Ground-state bootstrap of a Fermi–Pasta–Ulam–Tsingou chain with fixed ends

On the whole of ℝ⁴, with ħ = 1, H = ½(p_x² + p_y² + p_z² + p_w²) + V and
  V = 0.5[x² + (y − x)² + (z − y)² + (w − z)² + w²] + 0.25[x⁴ + (y − x)⁴ + (z − y)⁴ + (w − z)⁴ + w⁴].
Bound the ground energy E₀ on both sides.

Bounds, including derived ones, are rounded outwards (lower ones down, upper ones up). Widths, growth factors and percentages come from the printed numbers, and keep two significant digits.

Expanded, V = 0.5x⁴ − x³y + 1.5x²y² − xy³ + 0.5y⁴ − y³z + 1.5y²z² − yz³ + 0.5z⁴ − z³w + 1.5z²w² − zw³ + 0.5w⁴ + x² − xy + y² − yz + z² − zw + w². The ground state is invariant under (x, y, z, w) → (−x, −y, −z, −w) and (x, y, z, w) → (w, z, y, x). The partial derivatives of V are
  V_x = 2x³ − 3x²y + 3xy² − y³ + 2x − y
  V_y = −x³ + 3x²y − 3xy² + 2y³ − 3y²z + 3yz² − z³ − x + 2y − z
  V_z = −y³ + 3y²z − 3yz² + 2z³ − 3z²w + 3zw² − w³ − y + 2z − w
  V_w = −z³ + 3z²w − 3zw² + 2w³ − z + 2w
Stationarity, ⟨[H, O]⟩ = 0, gives
  O = xp_x: ⟨p_x²⟩ = 2⟨x⁴⟩ − 3⟨x³y⟩ + 3⟨x²y²⟩ − ⟨xy³⟩ + 2⟨x²⟩ − ⟨xy⟩
  O = yp_y: ⟨p_y²⟩ = −⟨x³y⟩ + 3⟨x²y²⟩ − 3⟨xy³⟩ + 2⟨y⁴⟩ − 3⟨y³z⟩ + 3⟨y²z²⟩ − ⟨yz³⟩ − ⟨xy⟩ + 2⟨y²⟩ − ⟨yz⟩
  O = xp_y − yp_x: −⟨x⁴⟩ + ⟨x³y⟩ − ⟨xy³⟩ − 3⟨xy²z⟩ + 3⟨xyz²⟩ − ⟨xz³⟩ + ⟨y⁴⟩ − ⟨x²⟩ − ⟨xz⟩ + ⟨y²⟩ = 0
  O = xp_z − zp_x: −2⟨x³z⟩ + 3⟨x²yz⟩ − ⟨xy³⟩ − 3⟨xyz²⟩ + 2⟨xz³⟩ − 3⟨xz²w⟩ + 3⟨xzw²⟩ − ⟨xw³⟩ + ⟨y³z⟩ − ⟨xy⟩ − ⟨xw⟩ + ⟨yz⟩ = 0
  O = yp_w − wp_y: ⟨x³w⟩ − 3⟨x²yw⟩ + 3⟨xy²w⟩ − 2⟨y³w⟩ + 3⟨y²zw⟩ − ⟨yz³⟩ − 3⟨yzw²⟩ + 2⟨yw³⟩ + ⟨z³w⟩ + ⟨xw⟩ − ⟨yz⟩ + ⟨zw⟩ = 0
  O = zp_w − wp_z: ⟨y³w⟩ − 3⟨y²zw⟩ + 3⟨yz²w⟩ − ⟨z⁴⟩ + ⟨z³w⟩ − ⟨zw³⟩ + ⟨w⁴⟩ + ⟨yw⟩ − ⟨z²⟩ + ⟨w²⟩ = 0
So E₀ = ⟨ε⟩, with ε = 1.5x⁴ − 3x³y + 4.5x²y² − 3xy³ + 1.5y⁴ − 3y³z + 4.5y²z² − 3yz³ + 1.5z⁴ − 3z³w + 4.5z²w² − 3zw³ + 1.5w⁴ + 2x² − 2xy + 2y² − 2yz + 2z² − 2zw + 2w².

Every state has ⟨O†O⟩ ≥ 0, and the ground state also has ⟨O†[H, O]⟩ ≥ 0, as O cannot lower its energy. For O = ∂_x + W, with a polynomial W, these are ⟨P⟩ ≥ 0 and ⟨N⟩ ≥ 0, where
  P = xV_x + W² − W_x, N = ½V_xx − 2WV_x + 0.5|∇W|², and likewise in the other variables.

From below:
  O = ∂_x + 1.6x − 0.5y − 0.1z: P₁ = 2x⁴ − 3x³y + 3x²y² − xy³ + 4.56x² − 2.6xy − 0.32xz + 0.25y² + 0.1yz + 0.01z² − 1.6
  O = ∂_y − 0.5x + 1.6y − 0.5z − 0.1w: P₂ = −x³y + 3x²y² − 3xy³ + 2y⁴ − 3y³z + 3y²z² − yz³ + 0.25x² − 2.6xy + 0.5xz + 0.1xw + 4.56y² − 2.6yz − 0.32yw + 0.25z² + 0.1zw + 0.01w² − 1.6
  O = ∂_z − 0.1x − 0.5y + 1.6z − 0.5w: P₃ = −y³z + 3y²z² − 3yz³ + 2z⁴ − 3z³w + 3z²w² − zw³ + 0.01x² + 0.1xy − 0.32xz + 0.1xw + 0.25y² − 2.6yz + 0.5yw + 4.56z² − 2.6zw + 0.25w² − 1.6
  O = ∂_w − 0.1y − 0.5z + 1.6w: P₄ = −z³w + 3z²w² − 3zw³ + 2w⁴ + 0.01y² + 0.1yz − 0.32yw + 0.25z² − 2.6zw + 4.56w² − 1.6
  ε − 0.5P₁ − 0.5P₂ − 0.5P₃ − 0.5P₄ = 0.5x⁴ − x³y + 1.5x²y² − xy³ + 0.5y⁴ − y³z + 1.5y²z² − yz³ + 0.5z⁴ − z³w + 1.5z²w² − zw³ + 0.5w⁴ − 0.41x² + 0.55xy + 0.07xz − 0.1xw − 0.535y² + 0.5yz + 0.07yw − 0.535z² + 0.55zw − 0.41w² + 3.2
This is 2.92 plus a sum of squares, whose exact Gram matrix has size 11.
Hence E₀ ≥ 2.92.

From above:
  O = ∂_x + 2.3x − 0.1y: N₅ = −9.2x⁴ + 14.2x³y − 14.4x²y² + 5.2xy³ − 0.2y⁴ − 6.2x² + 2xy + 1.3y² + 3.65
  O = ∂_y − 0.1x + 2.4y − 0.1z: N₆ = −0.2x⁴ + 5.4x³y − 0.2x³z − 15x²y² + 0.6x²yz + 14.8xy³ − 1.2xy²z + 0.6xyz² − 0.2xz³ − 9.6y⁴ + 14.8y³z − 15y²z² + 5.4yz³ − 0.2z⁴ + 1.3x² + 2.2xy − 0.4xz − 6.6y² + 2.2yz + 1.3z² + 3.89
  O = ∂_z − 0.1y + 2.4z − 0.1w: N₇ = −0.2y⁴ + 5.4y³z − 0.2y³w − 15y²z² + 0.6y²zw + 14.8yz³ − 1.2yz²w + 0.6yzw² − 0.2yw³ − 9.6z⁴ + 14.8z³w − 15z²w² + 5.4zw³ − 0.2w⁴ + 1.3y² + 2.2yz − 0.4yw − 6.6z² + 2.2zw + 1.3w² + 3.89
  O = ∂_w − 0.1z + 2.3w: N₈ = −0.2z⁴ + 5.2z³w − 14.4z²w² + 14.2zw³ − 9.2w⁴ + 1.3z² + 2zw − 6.2w² + 3.65
  −ε − 0.24N₅ − 0.25N₆ − 0.25N₇ − 0.24N₈ = 0.758x⁴ − 1.758x³y + 0.05x³z + 2.706x²y² − 0.15x²yz − 1.948xy³ + 0.3xy²z − 0.15xyz² + 0.05xz³ + 0.998y⁴ − 2.05y³z + 0.05y³w + 3y²z² − 0.15y²zw − 2.05yz³ + 0.3yz²w − 0.15yzw² + 0.05yw³ + 0.998z⁴ − 1.948z³w + 2.706z²w² − 1.758zw³ + 0.758w⁴ − 0.837x² + 0.97xy + 0.1xz − 0.987y² + 0.9yz + 0.1yw − 0.987z² + 0.97zw − 0.837w² − 3.697
This is −4.38 plus a sum of squares, whose exact Gram matrix has size 11.
Hence E₀ ≤ 4.38.

Give weight 1 to x, y, z and w and weight 2 to each momentum. Both conditions, for all O up to a total weight, and stationarity, for products of two such O, form a semidefinite program in the moments. Its least and greatest ⟨H⟩ bound E₀, and its duals are checked exactly. The width between the bounds is relative to the zero-point energy, E₀ − min V ≈ 3.35.

constraints | free moments | lower | upper | width | seconds
⟨V⟩ with position moments only | 25 | 0 | none | — | 0.03
weight 2, without ⟨O†[H, O]⟩ ≥ 0 | 23 | 2.95 | none | — | 0.04
weight 2 (19 operators) | 23 | 2.95 | 3.98 | 0.31 | 0.07
weight 3 (55 operators) | 79 | 3.3442 | 3.368 | 0.0071 | 0.7
weight 4 (140 operators) | 209 | 3.3456887 | 3.34584 | 4.5×10⁻⁵ | 12

Trial states give E₀ ≤ 3.64 (Hartree product) and E₀ ≤ 3.3456944 (15 oscillator states a variable). The bootstrap's upper bound passes the first at weight 3.

With constraints left out at weight 3, each bound's distance from the opposite end of the best interval, [3.3456887, 3.3456944], grows by the factor in brackets:

restriction | lower | upper
no O above weight 2 mixes variables | 3.18 (×110) | 3.57 (×10)
⟨O†O⟩ only without momenta | 1.92 (×950) | 3.83 (×22)
⟨O†[H, O]⟩ ≥ 0 only to weight 2, stationarity kept | 2.95 (×260) | 3.98 (×28)
⟨O†O⟩ only to weight 2 | 2.95 (×260) | 3.98 (×28)
no O of weight 3 acts on y or z | 3.10 (×160) | 3.75 (×18)

The same constraints bound other means. The further columns are uncertified.

mean of | certified at weight 3 | a loose optimum at weight 2, without ⟨O†[H, O]⟩ ≥ 0 | Hartree product state
x² | [0.2949, 0.2998] | 0.35 | 0.25
y² | [0.3356, 0.3430] | 0.41 | 0.23
xy | [0.1085, 0.1133] | 0.13 | 0 within 10⁻⁴
yw | [0.0563, 0.0607] | 0.070 | 0 within 10⁻⁴
x⁴ | [0.253, 0.265] | 0.13 | 0.18
p_x² | [0.9614, 0.9702] | 0.81 | 1.01

The covariance of x and y is in [0.1085, 0.1133], so they are correlated. The variance of x is at least 0.294, so the dipole sum rule makes its polarizability at least 4 × 0.294² ≥ 0.345. A Gaussian with variances 0.25, 0.23, 0.23 and 0.25 gives E₀ ≤ 3.646, above the best upper bound by 9.0% of the zero-point energy.